The anatomy of a DQG certificate for hydrogen selenide (H₂Se) with H1–Se–H2 at 180°, (8e, 6o)

The model geometry is C2v, with these bond lengths in Å: each Se–H 1.47. Angle: H1–Se–H2 91°. From there the angle H1–Se–H2 is set to 180°. H is the Coulomb Hamiltonian of 8 electrons in the 6 natural orbitals of a ¹A₁ CASSCF/def2-SVP solution, with 14 inner orbitals (7 a₁, 1 a₂, 3 b₁, 3 b₂) kept full. This finite model is defined by its integrals in double precision, and its lower bounds say nothing about the continuum.

Orbitals (C2v labels; main atomic weights; outer means beyond the valence shells):
1 (a₁): σ(Se–H); Se 4s 64%, H 1s 24%
2 (b₁), 3 (a₁): Se 4pπ
4 (b₂): σ(Se–H); Se 4p 51%, H 1s 47%
5 (a₁): σ*(Se–H); H 1s 64%, Se 4s 26%, non-valence 10%
6 (b₂): partly outer

The determinant Φ with occupations |222200⟩ lies at −2400.5637 hartree. E is H's lowest singlet eigenvalue, in millihartree (mEh) from there, and −E will be called the correlation energy. Which spin and symmetry blocks of the D, Q and G conditions carry the lower bound, and which squares hold its slack?

Energy bounds are rounded outwards (lower ones down, upper ones up). The gaps and percentages that follow come from the printed numbers, except the channels' shares in Φ and Ψ, which are rounded to add up to 100%.

⟨H⟩ is linear in the one- and two-electron density matrices (the moments), so its minimum under conditions that every state obeys is a lower bound, here certified in interval arithmetic. The minimizing moments are called the optimum. With annihilators a, occupations n = a†a and their total N, ⟨B†B⟩ ≥ 0 for any linear combination B of monomials aa (D), a†a† (Q) or a†a (G). For aaa (T1) or a†aa (T2), the three-electron terms cancel in ⟨B†B + BB†⟩ ≥ 0. T2′ is ⟨B†B + CC†⟩ ≥ 0, where C is of type a†aa and B adds single annihilators to it. The moments are spin-invariant, and obey the sum rules ⟨X(N − 8)⟩ = ⟨XS_z⟩ = 0 for X = 1 or a†a. So the 8 electrons form 10 singlet and 18 triplet pairs, and the 4 holes 3 and 3. The singlet operators are P(p,q) = (a_p↑a_q↓ + a_q↑a_p↓)/√2, P(p,p) = a_p↑a_p↓ and C(p,q) = (a†_p↑a_q↑ + a†_p↓a_q↓)/√2, and the triplets are represented by R(p,q) = a_p↑a_q↑ and M(p,q) = a†_p↑a_q↓. Each condition thus splits into a singlet and a triplet channel, which are matrices with a row for each operator.

Full CI (37 ¹A₁ functions) gives a state Ψ with the leading weights |222200⟩ 0.961, |222020⟩ 0.022, |202220⟩ 0.0040, |221111⟩ 0.0037, |122111⟩ 0.0031, |220220⟩ 0.0030 and occupations 1.994, 1.992, 1.988, 1.947, 0.068, 0.012. Ψ proves E ≤ −39.0152 and is numerically exact, so a lower bound's gap to that is its own slack. DQG gives E ≥ −40.546 in 0.07 s, a gap of 1.5308 mEh, or 3.9% of the correlation energy.

The multipliers found write H − L = Σ w B†B, with L the bound and w ≥ 0 in mEh, up to the sum rules and the spin average. So in Φ the squares add up to −L = 40.546 mEh. These are the largest, with the leading terms of each normalized B (all such details are uncertified).
block | terms of B that annihilate Φ | its other terms | w | ⟨B†B⟩ in Φ | product
G singlet B₂ | 0.55 C(4,5) − 0.52 C(3,6) − 0.44 C(5,6) + … | 0.11 C(5,4) − 0.05 C(6,3) | 684 | 0.014 | 9.58
Q singlet A₁ | 0.49 P†(3,3) + 0.49 P†(1,1) + 0.40 P†(4,4) + … | 0.12 P†(5,5) + 0.05 P†(6,6) | 432 | 0.016 | 6.91
D singlet A₁ | 0.80 P(6,6) + 0.58 P(5,5) + … | 0.11 P(4,4) + 0.06 P(3,3) + 0.04 P(2,2) + 0.03 P(1,1) | 285 | 0.019 | 5.42
G triplet B₂ | 0.60 M(1,6) + 0.45 M(5,6) − 0.43 M(1,4) + … | −0.08 M(5,4) − 0.03 M(6,3) − 0.02 M(6,1) | 558 | 0.0077 | 4.30
That is 65% of the sum.

In Ψ they add up to the gap, and the bound would be exact if every B annihilated Ψ. These are the largest there.
block | terms of B that annihilate Φ | its other terms | w | ⟨B†B⟩ in Ψ | product
G singlet B₂ | 0.55 C(4,5) − 0.52 C(3,6) − 0.44 C(5,6) + … | 0.11 C(5,4) − 0.05 C(6,3) | 684 | 0.00059 | 0.404
G triplet A₁ | 0.67 M(1,5) + 0.47 M(4,6) + 0.33 M(5,5) + … | −0.03 M(6,4) − 0.03 M(5,1) + 0.02 M(5,3) | 633 | 0.00021 | 0.133
G singlet B₂ | 0.82 C(1,6) − 0.39 C(5,6) + 0.37 C(3,6) + … | 0.02 C(6,3) + 0.02 C(5,4) + 0.02 C(6,1) | 444 | 0.00025 | 0.111
G triplet B₂ | 0.60 M(1,6) + 0.45 M(5,6) − 0.43 M(1,4) + … | −0.08 M(5,4) − 0.03 M(6,3) − 0.02 M(6,1) | 558 | 0.00019 | 0.106
That is 49% of the sum.

Each channel's share of those two sums, over all its squares before rounding, and the bound without it:
channel | rows | in Φ | in Ψ | E ≥ without it | factor on the gap
D singlet | 21 | 14% | 9% | −41.85 | ×1.85
D triplet | 15 | < 1% | < 1% | −40.546 | ×1.00
Q singlet | 21 | 25% | 13% | −49.50 | ×6.85
Q triplet | 15 | < 1% | 7% | −41.79 | ×1.81
G singlet | 36 | 38% | 49% | −62.2 | ×15.1
G triplet | 36 | 23% | 22% | −42.37 | ×2.19

Without the G singlet, the optimum violates G, for example on orbitals 3 [Se 4pπ], 4 [σ(Se–H)], 5 [σ*(Se–H)] and 6 [partly outer]. Take B₁ = a†₅↑a₄↑, B₂ = a†₄↓a₅↓ and B₃ = a†₃↑a₆↑.
rounded mean of | Ψ | optimum
B₁†B₁ = n₄↑(1−n₅↑) = n₄↑ − n₄↑n₅↑ | 0.964 | 0.938
B₂†B₂ = (1−n₄↓)n₅↓ = n₅↓ − n₄↓n₅↓ | 0.024 | 0.037
B₃†B₃ = (1−n₃↑)n₆↑ = n₆↑ − n₃↑n₆↑ | 0.002 | 0.022
B₁†B₂ = a†₄↑a₅↑a†₄↓a₅↓ = a†₄↑a†₄↓a₅↓a₅↑ | −0.145 | −0.169
B₁†B₃ = a†₄↑a₅↑a†₃↑a₆↑ = −a†₃↑a†₄↑a₆↑a₅↑ | 0.033 | 0.142
B₂†B₃ = a†₅↓a₄↓a†₃↑a₆↑ = −a†₃↑a†₅↓a₆↑a₄↓ | −0.006 | 0.000
For B = B₁ + 3B₂ − 3B₃, the last column gives ⟨B†B⟩ = 0.938 + 9×0.037 + 9×0.022 − 6×0.169 − 6×0.142 − 18×0.000 = −0.397, against 0.238 in Ψ.

Without the Q singlet, the optimum violates Q, for example on orbitals 4 [σ(Se–H)] and 5 [σ*(Se–H)]. Take B₁ = a†₅↑a†₅↓ and B₂ = a†₄↑a†₄↓.
rounded mean of | Ψ | optimum
B₁†B₁ = (1−n₅↑)(1−n₅↓) = 1 − n₅↑ − n₅↓ + n₅↑n₅↓ | 0.963 | 0.931
B₂†B₂ = (1−n₄↑)(1−n₄↓) = 1 − n₄↑ − n₄↓ + n₄↑n₄↓ | 0.023 | 0.004
B₁†B₂ = a₅↓a₅↑a†₄↑a†₄↓ = a†₄↑a†₄↓a₅↓a₅↑ | −0.145 | −0.155
In the last column the cross term's size exceeds the Cauchy–Schwarz limit √(0.931×0.004) = 0.061. For B = B₁ + 4B₂, ⟨B†B⟩ = 0.931 + 16×0.004 − 8×0.155 = −0.245, against 0.171 in Ψ.

Without the G triplet, the optimum violates G, for example on orbitals 2 [Se 4pπ], 4 [σ(Se–H)] and 6 [partly outer]. Take B₁ = a†₄↑a₂↓, B₂ = a†₂↑a₄↓ and B₃ = a†₂↑a₆↓.
rounded mean of | Ψ | optimum
B₁†B₁ = n₂↓(1−n₄↑) = n₂↓ − n₂↓n₄↑ | 0.0264 | 0.0249
B₂†B₂ = (1−n₂↑)n₄↓ = n₄↓ − n₂↑n₄↓ | 0.0040 | 0.0057
B₃†B₃ = (1−n₂↑)n₆↓ = n₆↓ − n₂↑n₆↓ | 0.0000 | 0.0009
B₁†B₂ = a†₂↓a₄↑a†₂↑a₄↓ = −a†₂↑a†₂↓a₄↓a₄↑ | −0.0095 | −0.0121
B₁†B₃ = a†₂↓a₄↑a†₂↑a₆↓ = −a†₂↑a†₂↓a₆↓a₄↑ | −0.0003 | 0.0009
B₂†B₃ = (1 − n₂↑)a†₄↓a₆↓ | 0.0001 | 0.0010
For B = B₁ + 2B₂ − 2B₃, the last column gives ⟨B†B⟩ = 0.0249 + 4×0.0057 + 4×0.0009 − 4×0.0121 − 4×0.0009 − 8×0.0010 = −0.0087, against 0.0048 in Ψ.

Without the D singlet, the optimum violates D, for example on orbitals 4 [σ(Se–H)], 5 [σ*(Se–H)] and 6 [partly outer]. Take B₁ = a₄↓a₄↑, B₂ = a₅↓a₅↑ and B₃ = a₆↓a₆↑.
rounded mean of | Ψ | optimum
B₁†B₁ = n₄↑n₄↓ | 0.9702 | 0.9717
B₂†B₂ = n₅↑n₅↓ | 0.0305 | 0.0327
B₃†B₃ = n₆↑n₆↓ | 0.0024 | 0.0036
B₁†B₂ = a†₄↑a†₄↓a₅↓a₅↑ | −0.1455 | −0.1486
B₁†B₃ = a†₄↑a†₄↓a₆↓a₆↑ | −0.0304 | −0.0395
B₂†B₃ = a†₅↑a†₅↓a₆↓a₆↑ | 0.0064 | −0.0006
For B = B₁ + 4B₂ + 7B₃, the last column gives ⟨B†B⟩ = 0.9717 + 16×0.0327 + 49×0.0036 − 8×0.1486 − 14×0.0395 − 56×0.0006 = −0.1041, against 0.3446 in Ψ.

Without the Q triplet, the optimum violates Q, for example on orbitals 2, 3 [Se 4pπ]. For B = a†₂↑a†₃↑, B†B = (1−n₂↑)(1−n₃↑) = 1 − n₂↑ − n₃↑ + n₂↑n₃↑ has the rounded mean 0.000 in Ψ, but −0.003 in that optimum.

Dropping a single symmetry block of G gives these lower bounds, and factors on the gap.
symmetry | rows | singlet | triplet
A₁ | 14 | −45.22 (×4.05) | −40.981 (×1.28)
A₂ | 4 | −40.629 (×1.05) | −40.547 (×1.00)
B₁ | 6 | −40.546 (×1.00) | −40.549 (×1.00)
B₂ | 12 | −60.0 (×13.7) | −42.14 (×2.04)

Adding three-index channels to DQG, one at a time:
added | rows | E ≥ | gap closed | seconds
T1 doublet | 70 | −39.668 | 57% | 0.08
T1 quartet | 20 | −40.546 | 0% | 0.08
T2′ doublet | 222 | −39.0364 | 99% | 0.3
T2′ quartet | 90 | −39.248 | 85% | 0.1
all four | 402 | −39.0344 | 99% | 0.4